Ground-state energy of soft matter in 8 dimensions with the Hertzian repulsion max(0, 1 − r/2.4)^(5/2)

Identical classical particles lie in 8 dimensions at mean density 1, with the pair energy v(r) = max(0, 1 − r/2.4)^(5/2). They may coincide. Bound e₀, the infimum of the energy per particle e over all periodic configurations, with any cell and any number of particles in it.

Bounds are rounded outwards (lower ones down, upper ones up). Unless stated otherwise, gaps come from the printed bounds.

Poisson summation gives, for any smooth and rapidly falling radial h,
e = [ĥ(0) − h(0)]/2 + ½ Σ n (v − h)(r) + ½ Σ m ĥ(k),
where n is the mean number of partners at distance r, m ≥ 0 is the Bragg intensity at |k| > 0 (1 for each reciprocal vector of a lattice), and transforms use exp(−2πik·x). The first term is Cohn and Kumar's bound if h ≤ v and ĥ ≥ 0. Numerically v̂(0) = 50.309, and v̂ dips to −0.048 at k = 0.84, so h = v isn't allowed. The E₈ crystal has its first Bragg shell at 1.414, and putting that at the dip would take (1.414/0.84)⁸ = 64 particles per site.

The best trial crystal from a wider scan, and four of its rivals, with each pair on a site costing v(0) = 1. Both v and e use the unrounded r, and e covers all shells, with the tail bounded.
crystal | per site | first three r (n) on other sites | v(r) | e, at most
E₈ | 3 | 1.622 (720), 2.294 (6480), 2.81 (20160) | 0.0598, 0.000406, 0 | 23.83
D₈ | 5 | 1.586 (560), 2.243 (5680), 2.747 (15680) | 0.0670, 0.00110, 0 | 23.90
D₈ | 6 | 1.622 (672), 2.294 (6816), 2.81 (18816) | 0.0598, 0.000406, 0 | 23.97
E₈ | 2 | 1.542 (480), 2.181 (4320), 2.671 (13440) | 0.0764, 0.00251, 0 | 24.27
D₈* | 20 | 1.586 (320), 2.243 (7360), 2.747 (8960) | 0.0670, 0.00110, 0 | 24.28

A certificate of degree 3. With x = 0.4πr² and y = πk²/0.4, the transform takes x, x², x³ times e⁻ˣ to 4 − y, 20 − 10y + y², 120 − 90y + 18y² − y³ times 0.4^(−4) e⁻ʸ. So
h = (0.73 + 0.0198x + 0.106x² − 0.018x³) e⁻ˣ has
ĥ = 0.4^(−4) (0.7692 + 0.5402y − 0.218y² + 0.018y³) e⁻ʸ.
Interval arithmetic proves h ≤ v and ĥ ≥ 0. It's nearly tight at r = 0.7 (v = 0.4223, h = 0.4204), r = 2.29 (v = 0.0004497, h = 0.0004294) and k = 0.91 (ĥ = 0.00077). With ĥ(0) = 30.047 it gives e₀ ≥ 14.6.

Higher degrees, verified in the same way, with the best of five widths. Gaps are relative to the correlation energy, 1.32, by which the upper bound undercuts the 25.15 of uncorrelated particles. The shells (uncertified) are the first with a weight over 0.001 in the relaxed optimum, the cheapest n, m ≥ 0 that obey Poisson's formula to that degree. No configuration need have them.
degree | x/πr² | r (n) | k (m) | lower bound | gap | seconds (for that width)
3 | 0.4 | 0.7 (57.3), 2.29 (1.24×10⁴) | 0.907 (166) | 14.90 | 677% | 0.04
7 | 0.4 | 0.655 (66.3), 2.274 (1.05×10⁴), 3.241 (118315) | 0.86 (144), 1.335 (1036) | 18.21 | 426% | 0.03
15 | 0.5 | 0.431 (3.1), 0.557 (57.9), 2.272 (1.02×10⁴) | 0.859 (164), 1.253 (1027) | 19.29 | 344% | 0.08
27 | 0.8 | 0.276 (2.97), 0.578 (60), 2.272 (1.01×10⁴) | 0.857 (159), 1.253 (955) | 19.39 | 336% | 0.1
41 | 1.5 | 0.277 (3.44), 0.584 (59.6), 2.272 (10060) | 0.857 (159), 1.252 (957) | 19.40 | 336% | 0.3
So 19.40 ≤ e₀ ≤ 23.83.

The gap, from unrounded values, shell by shell in the best trial state:
shell | n or m | share of gap
r = 0 | 2 | 2.2%
r = 1.622 | 720 | 73.5%
r = 2.294 | 6480 | 0.9%
k = 1.233 | 240 | 0.2%
k = 1.743 | 2160 | 0.4%
k = 2.135 | 6720 | 0.4%
Farther shells supply 22.4%.

The last h also proves e₀ ≥ 19.855ρ − 0.455 at every density ρ. If no two particles are closer than r₀, h ≤ v is only needed beyond it, and degree 41 gives no gain for r₀ = 0.3, e ≥ 19.70 for r₀ = 0.5 and e ≥ 22.05 for r₀ = 0.7. That isn't enough to prove that particles must cluster.